A characteristic polynomial for the quantum dimer model on a graph of eight sites and 14 bonds

The bonds ⟨ij⟩ are 1–2, 1–3, 1–4, 2–4, 2–5, 3–4, 3–6, 4–5, 4–6, 4–7, 5–7, 6–7, 6–8, 7–8. The states are the coverings of all sites by disjoint bonds. Each way of re-pairing two dimers has amplitude −t, and adds v to the energy of the covering that allows it. Enclose the lowest eigenvalue E₀ for
  (a) t = 2; v = −3
  (b) t = 1; v = −2
  (c) t = 3; v = −4

Bounds are rounded outwards (lower ones down, upper ones up). Percentages come from the rounded numbers as printed.

(a) No off-diagonal element is positive, so by Perron–Frobenius some ground state is nonnegative and has every symmetry. Up to the site permutation (1 2)(3 5)(6 7), the amplitudes (with their weights) are ψ₁ on [1–2 3–4 5–7 6–8] (2), ψ₂ on [1–3 2–4 5–7 6–8] (2), ψ₃ on [1–3 2–5 4–6 7–8] (2). The weight w counts the configurations that share an amplitude. H is symmetric for the squared norm Σ wψ², and ⟨H⟩ = Σ wψ(Hψ)/Σ wψ². On the amplitudes, H acts as
  (Hψ)₁ = −3ψ₁ − 2ψ₂
  (Hψ)₂ = −2ψ₁ − 6ψ₂ − 2ψ₃
  (Hψ)₃ = −2ψ₂ − 8ψ₃
The sums of the principal minors, size by size, are −3 − 6 − 8 = −17; 14 + 24 + 44 = 82; −100. So q(x) = det(x − H) = x³ + 17x² + 82x + 100.

Expand about a whole number just below the spectrum: q(−10 + u) = u³ − 13u² + 42u − 20. The roots u are real because H is Hermitian, and positive because the signs alternate. With cₖ the coefficient of uᵏ, Σ 1/u = −c₁/c₀ and Σ 1/u² = (c₁² − 2c₀c₂)/c₀², and each sum exceeds the term of the lowest root. Σ 1/u = 21/10 gives E₀ ≥ −9.5239 (Newton's step), and Σ 1/u² = (42² − 2·20·13)/20² gives E₀ ≥ −10 + 20/√1244 ≥ −9.4330. The quotient of the sums is a weighted mean of the roots, so E₀ ≤ −10 + 42·20/1244 ≤ −9.3247. The trial state ψ = (1, 3, 4) has Hψ = (−9, −28, −38) and ⟨H⟩ = (−18 − 168 − 304)/(2 + 18 + 32) = −245/26 ≤ −9.4230.

Hence −9.4330 ≤ E₀ ≤ −9.4230, a gap of 0.29% of the trial energy's depth below the best unsymmetrized configuration (at −6). Numerically (uncertified) E₀ ≈ −9.42650, so the lower bound has 65% of the slack.

(b) Now
  (Hψ)₁ = −2ψ₁ − ψ₂
  (Hψ)₂ = −ψ₁ − 4ψ₂ − ψ₃
  (Hψ)₃ = −ψ₂ − 5ψ₃
The minors add to −2 − 4 − 5 = −11; 7 + 10 + 19 = 36; −33. So q(x) = x³ + 11x² + 36x + 33.

Now q(−6 + u) = u³ − 7u² + 12u − 3. Σ 1/u = 4 gives E₀ ≥ −5.7500, and Σ 1/u² = (12² − 2·3·7)/3² gives E₀ ≥ −6 + 3/√102 ≥ −5.7030. Their quotient gives E₀ ≤ −6 + 12·3/102 ≤ −5.6470. The trial state ψ = (1, 4, 6) has Hψ = (−6, −23, −34) and ⟨H⟩ = (−12 − 184 − 408)/(2 + 32 + 72) = −302/53 ≤ −5.6981.

Hence −5.7030 ≤ E₀ ≤ −5.6981, a gap of 0.29% of the trial energy's depth below the best unsymmetrized configuration (at −4). Numerically E₀ ≈ −5.69963, so the lower bound has 69% of the slack.

(c) Now
  (Hψ)₁ = −4ψ₁ − 3ψ₂
  (Hψ)₂ = −3ψ₁ − 8ψ₂ − 3ψ₃
  (Hψ)₃ = −3ψ₂ − 11ψ₃
The minors add to −4 − 8 − 11 = −23; 23 + 44 + 79 = 146; −217. So q(x) = x³ + 23x² + 146x + 217.

Now q(−14 + u) = u³ − 19u² + 90u − 63. Σ 1/u = 10/7 gives E₀ ≥ −13.3000, and Σ 1/u² = (90² − 2·63·19)/63² gives E₀ ≥ −14 + 63/√5706 ≥ −13.1660. Their quotient gives E₀ ≤ −14 + 90·63/5706 ≤ −13.0063. The trial state ψ = (1, 3, 4) has Hψ = (−13, −39, −53) and ⟨H⟩ = (−26 − 234 − 424)/(2 + 18 + 32) = −171/13 ≤ −13.1538.

Hence −13.1660 ≤ E₀ ≤ −13.1538, a gap of 0.24% of the trial energy's depth below the best unsymmetrized configuration (at −8). Numerically E₀ ≈ −13.1564, so the lower bound has 79% of the slack.